Spin conditions in density-matrix bounds: dicyanocarbene (C₃N₂), (6e, 6o)

The model geometry, chosen for the triplet, is linear, with these bond lengths in Å: C1–N1, C3–N2 1.17; C1–C2, C2–C3 1.31. H is the Coulomb Hamiltonian of 6 electrons in the 6 natural orbitals of a CASSCF/cc-pVDZ solution, averaged equally over ³B₁g and ¹B₁g, with 13 inner orbitals (6 ag, 5 b₁u, 1 b₂u, 1 b₃u) kept full. This finite model is defined by its integrals in double precision, and its lower bounds say nothing about the continuum.

Orbitals (D2h labels; main atomic weights):
1 (b₂g), 2 (b₃g): π(C–N); N 2p 52%, C1/C3 2p 48%
3 (b₂u), 4 (b₃u): nonbonding π; N 2p 58%, C2 2p 41%
5 (b₂g), 6 (b₃g): π*(C–N); C1/C3 2p 51%, N 2p 47%

The determinant Φ with occupations |221100⟩ and unpaired spins up lies at −222.3507 hartree. E is H's lowest triplet eigenvalue, in millihartree (mEh) from there, and −E will be called the correlation energy. How much does each way of imposing the spin tighten the lower bound, and can the bounds order the triplet and the singlet of this H?

Energy bounds are rounded outwards (lower ones down, upper ones up). The gaps and percentages that follow come from the printed numbers.

⟨H⟩ is linear in the one- and two-electron density matrices (the moments), so its minimum under conditions that every state obeys is a lower bound, here certified in interval arithmetic. The minimizing moments are called the optimum. With annihilators a, occupations n = a†a and their total N, ⟨B†B⟩ ≥ 0 for any linear combination B of monomials aa (D), a†a† (Q) or a†a (G). For aaa (T1) or a†aa (T2), the three-electron terms cancel in ⟨B†B + BB†⟩ ≥ 0. T2′ is ⟨B†B + CC†⟩ ≥ 0, where C is of type a†aa and B adds single annihilators to it.

Full CI (51 ³B₁g functions) gives a state Ψ with the leading weights |221100⟩ 0.904, |121110⟩ 0.023, |211101⟩ 0.023, |111111⟩ 0.011, |212010⟩ 0.0071, |120201⟩ 0.0071 and occupations 1.936, 1.936, 1.003, 1.003, 0.061, 0.061. Ψ proves E ≤ −85.727 and is numerically exact, so a lower bound's gap to that is its own slack. The lowest singlet (¹Ag, led by |222000⟩ 0.457, |220200⟩ 0.457) is at most −57.685, the lowest quintet (⁵B₁g, led by |121110⟩ 0.473, |211101⟩ 0.473) is at most 233.3 and the lowest septet (⁷B₁g, led by |111111⟩ 1.00) is at most 542.3.

With only ⟨X(N − 6)⟩ = 0, for X = 1 or a†a, every spin is admitted. ⟨X(S_z − 1)⟩ = 0 admits every S ≥ 1. ⟨S²⟩ = 2 on spin-averaged moments admits mixtures, such as 2/3 singlet and 1/3 quintet (2/3×0 + 1/3×6 = 2). Those trial states give 2/3×(−57.685) + 1/3×233.3 ≈ 39.3, which is above E, so this mixture does no harm. One can also fix ⟨S²⟩ together with any S_z of the triplet. In the top component, S_z = 1, which is Ψ's and has 4 ↑ and 2 ↓ electrons, ⟨S₋S₊⟩ = 2 − 1×2 = 0, so ⟨XS₊⟩ = 0 as well.

Lower bounds on E, with gaps over the correlation energy:
imposed | moments | DQG | DQG+T1 | DQG+T1+T2′ | seconds | ⟨S²⟩ at DQG
no spin | 117 | −110.8 (29%) | −95.22 (11%) | −87.471 (2.0%) | 0.1/0.2/0.6 | 1.59
S², averaged | 117 | −101.75 (19%) | −93.89 (9.5%) | −87.418 (2.0%) | 0.09/0.1/0.6 | 2.00
S_z = 1 alone | 274 | −89.59 (4.5%) | −87.87 (2.5%) | −86.245 (0.60%) | 0.3/0.5/2.2 | 2.00
S², S_z = 0 | 274 | −101.00 (18%) | −91.49 (6.7%) | −87.039 (1.5%) | 0.2/0.4/2.3 | 2.00
S², S_z = 1, S₊ | 274 | −89.53 (4.4%) | −87.85 (2.5%) | −86.178 (0.53%) | 0.3/0.5/2.3 | 2.00

The top component closes 76% of the averaged DQG gap.

Even in the top component, the DQG optimum violates T1, for example on orbitals 1, 2 [π(C–N)] and 3, 4 [nonbonding π]. Take B₁ = a₄↑a₂↓a₁↓ and B₂ = a₄↓a₄↑a₃↓ (braces are anticommutators).
rounded mean of | Ψ | DQG
{B₁†, B₁} = n₁↓n₂↓n₄↑ + (1−n₁↓)(1−n₂↓)(1−n₄↑) = 1 − n₁↓ − n₂↓ − n₄↑ + n₁↓n₂↓ + n₁↓n₄↑ + n₂↓n₄↑ | 0.916 | 0.914
{B₂†, B₂} = n₃↓n₄↑n₄↓ + (1−n₃↓)(1−n₄↑)(1−n₄↓) | 0.008 | 0.001
{B₁†, B₂} = −[n₄↑ + (1−n₄↑)]a†₁↓a†₂↓a₄↓a₃↓ = −a†₁↓a†₂↓a₄↓a₃↓ | 0.073 | 0.069
In the last column the cross term's size exceeds the Cauchy–Schwarz limit √(0.914×0.001) = 0.030. For B = B₁ − 9B₂, ⟨B†B + BB†⟩ = 0.914 + 81×0.001 − 18×0.069 = −0.247, against 0.250 in Ψ. Alone, this 2×2 block gives E ≥ −89.50, closing 0.8% of the gap.

There too, the DQG optimum violates T2, for example on orbitals 1 [π(C–N)], 3, 4 [nonbonding π] and 6 [π*(C–N)]. Take B₁ = a†₄↓a₆↑a₃↓ and B₂ = a†₁↓a₃↓a₃↑.
rounded mean of | Ψ | DQG
{B₁†, B₁} = n₃↓(1−n₄↓)n₆↑ + (1−n₃↓)n₄↓(1−n₆↑) = n₄↓ − n₃↓n₄↓ + n₃↓n₆↑ − n₄↓n₆↑ | 0.029 | 0.031
{B₂†, B₂} = (1−n₁↓)n₃↑n₃↓ + n₁↓(1−n₃↑)(1−n₃↓) | 0.008 | 0.000
{B₁†, B₂} = −[n₃↓ + (1−n₃↓)]a†₁↓a†₆↑a₄↓a₃↑ = −a†₁↓a†₆↑a₄↓a₃↑ | 0.014 | 0.014
In the last column B₂ has a mean square of about zero, which by Cauchy–Schwarz leaves no room for such a cross term. For B = B₁ − 2B₂, ⟨B†B + BB†⟩ = 0.031 + 4×0.000 − 4×0.014 = −0.025, against 0.005 in Ψ. Alone, this 2×2 block gives E ≥ −89.49, closing 1.1% of the gap.

With averaged moments, the DQG optimum violates T1, for example on orbitals 1, 2 [π(C–N)], 3, 4 [nonbonding π] and 5, 6 [π*(C–N)]. Take B₁ = a₆↓a₄↑a₁↑, B₂ = a₅↑a₄↑a₂↓ and B₃ = a₅↑a₃↓a₁↑.
rounded mean of | averaged Ψ | DQG
{B₁†, B₁} = n₁↑n₄↑n₆↓ + (1−n₁↑)(1−n₄↑)(1−n₆↓) = 1 − n₁↑ − n₄↑ − n₆↓ + n₁↑n₄↑ + n₁↑n₆↓ + n₄↑n₆↓ | 0.017 | 0.019
{B₂†, B₂} = n₂↓n₄↑n₅↑ + (1−n₂↓)(1−n₄↑)(1−n₅↑) | 0.017 | 0.017
{B₃†, B₃} = n₁↑n₃↓n₅↑ + (1−n₁↑)(1−n₃↓)(1−n₅↑) | 0.015 | 0.003
{B₁†, B₂} = [n₄↑ + (1−n₄↑)]a†₁↑a†₆↓a₅↑a₂↓ = a†₁↑a†₆↓a₅↑a₂↓ | 0.003 | 0.016
{B₁†, B₃} = [n₁↑ + (1−n₁↑)]a†₄↑a†₆↓a₅↑a₃↓ = a†₄↑a†₆↓a₅↑a₃↓ | −0.009 | −0.009
{B₂†, B₃} = [n₅↑ + (1−n₅↑)]a†₂↓a†₄↑a₃↓a₁↑ = a†₂↓a†₄↑a₃↓a₁↑ | 0.009 | 0.009
For B = B₁ − B₂ + B₃, the last column gives ⟨B†B + BB†⟩ = 0.019 + 0.017 + 0.003 − 2×0.016 − 2×0.009 − 2×0.009 = −0.029, against 0.007 in the averaged Ψ.

The singlet is bounded with averaged moments and ⟨S²⟩ = 0. With the top component's bounds and the two trial energies, that encloses its height above the triplet.
conditions | singlet ≥ | at least | at most
DQG | −84.5 | −84.5 − (−85.727) = 1.227 | −57.685 − (−89.53) = 31.845
DQG+T1 | −67.12 | −67.12 − (−85.727) = 18.607 | −57.685 − (−87.85) = 30.165
DQG+T1+T2′ | −59.73 | −59.73 − (−85.727) = 25.997 | −57.685 − (−86.178) = 28.493
DQG proves that the triplet is the lower of the two in these orbitals, and the last rung pins the splitting to a width of 2.496, or 8.9% of the trial energies' difference.